Pair creation of bosons on a tree of six sites

The a are boson annihilation operators. Enclose the lowest eigenvalue E₀ of
  (a) H = 8a₁†a₁ + 9a₂†a₂ + 9a₃†a₃ + 9a₄†a₄ + 9a₅†a₅ + 9a₆†a₆ + (3a₁a₂ + 3a₂a₃ + 2a₃a₄ + 2a₃a₅ + 2a₃a₆ + h.c.)
  (b) H = 13a₁†a₁ + 18a₂†a₂ + 18a₃†a₃ + 18a₄†a₄ + 18a₅†a₅ + 18a₆†a₆ + (2a₁a₂ + 4a₂a₃ + 3a₃a₄ + 3a₃a₅ + 4a₃a₆ + h.c.)

Bounds are rounded outwards (lower ones down, upper ones up). Percentages come from the rounded numbers as printed.

(a) Write |A|² for A†A, and share each pair term between the squares of its two sites:
  |14a₁ + 3a₂†|² = 9 + 196a₁†a₁ + 9a₂†a₂ + (42a₁a₂ + h.c.)
  |3a₁† + 16a₂ + 3a₃†|² = 18 + 9a₁†a₁ + 256a₂†a₂ + 9a₃†a₃ + (48a₁a₂ + 9a₃†a₁ + 48a₂a₃ + h.c.)
  |3a₂† + 16a₃ + 2a₄† + 2a₅† + 2a₆†|² = 21 + 9a₂†a₂ + 256a₃†a₃ + 4a₄†a₄ + 4a₅†a₅ + 4a₆†a₆ + (48a₂a₃ + 6a₄†a₂ + 6a₅†a₂ + 6a₆†a₂ + 32a₃a₄ + 32a₃a₅ + 32a₃a₆ + 4a₅†a₄ + 4a₆†a₄ + 4a₆†a₅ + h.c.)
  |a₃† + 8a₄|² = 1 + a₃†a₃ + 64a₄†a₄ + (8a₃a₄ + h.c.)
  |a₃† + 8a₅|² = 1 + a₃†a₃ + 64a₅†a₅ + (8a₃a₅ + h.c.)
  |a₃† + 8a₆|² = 1 + a₃†a₃ + 64a₆†a₆ + (8a₃a₆ + h.c.)
Subtracting these from H with weights 1/28, 1/32, 1/32, 1/8, 1/8, 1/8 leaves R, where
  224R = −429 + 161a₁†a₁ + 89a₂†a₂ + 77a₃†a₃ + 196a₄†a₄ + 196a₅†a₅ + 196a₆†a₆ − (63a₃†a₁ + 42a₄†a₂ + 42a₅†a₂ + 42a₆†a₂ + 28a₅†a₄ + 28a₆†a₄ + 28a₆†a₅ + h.c.).
The quadratic part of 224R is (7/11)|−9a₁ + 11a₃|² + (1204/11)|a₁|² + |−3a₂ + 14a₄ − 2a₅ − 2a₆|² + (16/5)|5a₂ − 3a₅ − 3a₆|² + (16/255)|51a₅ − 19a₆|² + (7168/51)|a₆|², so E₀ ≥ −429/224 ≥ −1.9152.

For an upper bound, take (12 − 2a₁†a₂† − 2a₂†a₃† − a₃†a₄† − a₃†a₅† − a₃†a₆†)|0⟩. With amplitudes v₀ and vᵢⱼ, pair couplings g and frequencies ω, the energy is 2v₀Σ gᵢⱼvᵢⱼ + Σ (ωᵢ + ωⱼ)vᵢⱼ² over the squared norm. So ⟨H⟩ = [24·(−18) + 17·4 + 18·4 + 18 + 18 + 18]/155 = −238/155 ≤ −1.5354.

Hence −1.9152 ≤ E₀ ≤ −1.5354, a gap of 25% of the trial energy's depth below the vacuum (at 0). Numerically (uncertified) E₀ ≈ −1.8432, so the upper bound has 81% of the slack.

(b) Take
  |12a₁ + a₂†|² = 1 + 144a₁†a₁ + a₂†a₂ + (12a₁a₂ + h.c.)
  |a₁† + 17a₂ + 2a₃†|² = 5 + a₁†a₁ + 289a₂†a₂ + 4a₃†a₃ + (17a₁a₂ + 2a₃†a₁ + 34a₂a₃ + h.c.)
  |4a₂† + 34a₃ + 3a₄† + 3a₅† + 4a₆†|² = 50 + 16a₂†a₂ + 1156a₃†a₃ + 9a₄†a₄ + 9a₅†a₅ + 16a₆†a₆ + (136a₂a₃ + 12a₄†a₂ + 12a₅†a₂ + 16a₆†a₂ + 102a₃a₄ + 102a₃a₅ + 136a₃a₆ + 9a₅†a₄ + 12a₆†a₄ + 12a₆†a₅ + h.c.)
  |3a₃† + 34a₄|² = 9 + 9a₃†a₃ + 1156a₄†a₄ + (102a₃a₄ + h.c.)
  |3a₃† + 34a₅|² = 9 + 9a₃†a₃ + 1156a₅†a₅ + (102a₃a₅ + h.c.)
  |2a₃† + 17a₆|² = 4 + 4a₃†a₃ + 289a₆†a₆ + (34a₃a₆ + h.c.)
Subtracting these from H with weights 1/12, 1/17, 1/68, 1/68, 1/68, 1/17 leaves R, where
  204R = −329 + 192a₁†a₁ + 139a₂†a₂ + 54a₃†a₃ + 177a₄†a₄ + 177a₅†a₅ + 156a₆†a₆ − (24a₃†a₁ + 36a₄†a₂ + 36a₅†a₂ + 48a₆†a₂ + 27a₅†a₄ + 36a₆†a₄ + 36a₆†a₅ + h.c.).
Its quadratic part is diagonally dominant, hence nonnegative, so E₀ ≥ −329/204 ≥ −1.6128.

For an upper bound, take (16 − a₁†a₂† − 2a₂†a₃† − a₃†a₄† − a₃†a₅† − 2a₃†a₆†)|0⟩. So ⟨H⟩ = [32·(−24) + 31 + 36·4 + 36 + 36 + 36·4]/267 = −377/267 ≤ −1.4119.

Hence −1.6128 ≤ E₀ ≤ −1.4119, a gap of 14% of the trial energy's depth below the vacuum (at 0). Numerically E₀ ≈ −1.5806, so the upper bound has 84% of the slack.